Six protons and six neutrons in the 0f7/2 shell with a Gaussian force: bounds on the lowest I = 3, T = 0 level

Six protons and six neutrons occupy one j = 7/2 orbit, a finite basis of 16 states, as in the simplest model of ⁵²Fe on a ⁴⁰Ca core. In MeV,
H = −2 n₀ − 0.86 n₁ − 1.14 n₂ − 1.54 n₃ − 0.11 n₄ − 2.29 n₅ + 0.96 n₆ − 4.69 n₇,
where n_J counts the pairs of angular momentum J = 0, …, 7 (isospin 1 for even J, 0 for odd). The pair energies come, scaled and rounded, from an attraction ∝ exp(−r²/μ²) in even partial waves, and a repulsion half as strong in odd ones, with μ = 2 in units of the oscillator length. Bound E, the lowest of the two levels with total spin I = 3 and isospin T = 0.

Bounds are rounded outwards (lower ones down, upper ones up), and the certificate's collected terms down. Gaps and percentages come from the printed numbers.

⟨H⟩ depends only on the mean n_J ≥ 0, so minimizing it under any conditions that every state obeys bounds E from below. There are 12·11/2 = 66 pairs, so E ≥ 66·(−4.69) = −309.54. Written as a sum over pairs, T² fixes Y = n₀ + n₂ + n₄ + n₆ at T(T + 1)/2 + 3·12·10/8 = 45. Likewise I² fixes X = 2 n₁ + 6 n₂ + 12 n₃ + 20 n₄ + 30 n₅ + 42 n₆ + 56 n₇ at I(I + 1) + 12·10·j(j + 1) = 12 + 1890 = 1902. These sum rules give −137.33, at n₀ = 194/7, n₆ = 121/7 and n₇ = 21.

The square of the rank-k multipole operator (k = 2, …, 7) can't be negative. Recoupled into pairs, it is G_k = 12 + 2 Σ R_k(J) n_J ≥ 0, with R_k(J) = −8(−1)^J{7/2 7/2 J; 7/2 7/2 k} (a 6j symbol). The isovector one (k ≥ 1) is G′_k = 36 + 2 (Σ_(J even) − 3 Σ_(J odd)) R_k(J) n_J ≥ 0. The four holes form pairs too. In a channel of w = 2J + 1 (singlet) or 3(2J + 1) (triplet) states, reordering the operators counts h_J = n_J + w(1 − 2·12/16) ≥ 0 of them, so n₀ ≥ 3/2, n₁ ≥ 3/2, n₂ ≥ 15/2, n₃ ≥ 7/2, n₄ ≥ 27/2, n₅ ≥ 11/2, n₆ ≥ 39/2 and n₇ ≥ 15/2. The SO(5) quasi-spin Casimir gives n₀ = [(12 − v)(10 − v)/4 + t(t + 1)]/8 at seniority v and reduced isospin t. State counting allows (v, t) = (4, 0), so n₀ = 3/2.

Of these 22 inequalities the minimum violates 14. Each step imposes the violated one that raises the bound most. Only the closest runners-up are named.
1. G′₁ = 36 − (126 n₀ − 354 n₁ + 102 n₂ − 234 n₃ + 46 n₄ − 18 n₅ − 42 n₆ + 294 n₇)/63 is −106 there. Imposing G′₁ ≥ 0 gives E ≥ −78.36, at n₀ = 249/14, n₁ = 139/18, n₆ = 381/14 and n₇ = 239/18. In its place, G₇ (which was −44) would give −109.14, n₅ ≥ 11/2 would give −114.05 and n₃ ≥ 7/2 would give −115.45.
2. Imposing n₀ ≤ 3/2 gives E ≥ −70.06, at n₀ = 3/2, n₁ = 139/18, n₂ = 19, n₆ = 49/2 and n₇ = 239/18. In its place, G₃ (which was −56) would give −70.30, G′₇ (which was −36) would give −71.86 and n₄ ≥ 27/2 would give −71.88.
3. Imposing n₅ ≥ 11/2 gives E ≥ −67.00, at n₀ = 3/2, n₁ = 137/27, n₂ = 19, n₅ = 11/2, n₆ = 49/2 and n₇ = 563/54. In its place, n₄ ≥ 27/2 would give −67.18.
4. Imposing n₄ ≥ 27/2 gives E ≥ −64.12, at n₀ = 3/2, n₁ = 137/27, n₂ = 43/4, n₄ = 27/2, n₅ = 11/2, n₆ = 77/4 and n₇ = 563/54. In its place, G₃ (which was −20) would give −65.34.
5. Imposing n₆ ≥ 39/2 gives E ≥ −62.96, at n₀ = 3/2, n₁ = 283/54, n₂ = 21/2, n₄ = 27/2, n₅ = 11/2, n₆ = 39/2 and n₇ = 277/27. In its place, n₃ ≥ 7/2 would give −64.02.
6. Imposing n₃ ≥ 7/2 gives E ≥ −62.86, at n₀ = 3/2, n₁ = 43/18, n₂ = 21/2, n₃ = 7/2, n₄ = 27/2, n₅ = 11/2, n₆ = 39/2 and n₇ = 173/18. In its place, G₆ (which was −4.1) would give −62.88.
Now all 22 hold, and G′₁ is no longer tight. For a certificate, subtract the conditions with rounded multipliers, collect terms, and give all 66 pairs the lowest coefficient:
H ≥ H − 1.286 (3/2 − n₀) − 0.5559 h₅ − 2.023 h₄ − 4.653 h₆ − 0.02926 h₃ − 0.003704 (Y − 45) + 0.07093 (X − 1902)
≥ −15.4674 − 0.7178 n₀ − 0.7182 n₁ − 0.7182 n₂ − 0.7181 n₃ − 0.7182 n₄ − 0.7180 n₅ − 0.7177 n₆ − 0.7180 n₇
≥ −15.4674 − 66·0.7182 ≥ −62.87. The unrounded certificate, which isn't printed, proves the stronger −62.86.
Leaving out one group at a time, the linear program falls to −65.21 without the hole pairs and to −65.11 without seniority, and can spare the G′_k, the even-rank G_k or the odd-rank G_k.

Trial states in this sector bound E from above. One of greatest G₂, with n_J ≈ 1.50, 2.04, 8.70, 4.08, 15.00, 6.46, 19.80, 8.42, gives E ≤ −57.87. The best I = 3, T = 0 vector in 56 determinants (40 ms), with n_J ≈ 1.50, 1.68, 9.00, 4.07, 15.00, 6.82, 19.50, 8.43, gives E ≤ −59.05. The best vector's excess of 3.82 MeV over −62.87 comes from the certificate's terms (multiplier times value in the unrounded state), led by 2.023·1.50 for h₄ (79%) and 0.5559·1.32 for h₅ (19%). The other 2% is rounding and smaller terms.

For O of the form a†a†a† (T1) or a†a†a (T2), the three-body terms of O†O + OO† ≥ 0 cancel, which leaves 37 matrix conditions on the n_J, of size ≤ 8. Step 6 violates five, above all T2 at rank 9/2 and isospin 1/2. That one implies 36 n₀ + 34 n₁ − 41 n₂ + 152 n₃ − 15 n₄ + 60 n₅ + 10 n₆ − 60 n₇ ≥ 0, where step 6 has −17, and this cut alone gives −62.85. With all 37, a minimum (uncertified) has n_J ≈ 1.50, 1.90, 10.50, 4.10, 13.50, 5.50, 19.50, 9.50.
conditions | E ≥ | gap | time
sum rules | −137.33 | 1385% | <1 ms
linear program | −62.86 | 67% | 2 ms
+ T1 | −62.86 | 67% | 30 ms
+ T2 | −62.84 | 67% | 50 ms
Gaps to the upper bound are shares of the 5.65 MeV spread of the pair energies. So −62.84 ≤ E ≤ −59.05 MeV, with the lower bound from the T2 row, whose own certificate isn't printed.

Adding ⟨H⟩ ≤ −59.05 and extremizing each n_J encloses its mean in the true lowest state.
J | linear program | + T1, T2
0 | 1.50 to 1.50 | 1.50 to 1.50
1 | 1.50 to 2.94 | 1.50 to 2.76
2 | 8.62 to 10.50 | 8.63 to 10.50
3 | 3.50 to 5.26 | 3.50 to 5.22
4 | 13.50 to 15.38 | 13.50 to 15.37
5 | 5.50 to 8.06 | 5.50 to 8.01
6 | 19.50 to 20.32 | 19.50 to 20.32
7 | 7.94 to 9.62 | 7.96 to 9.52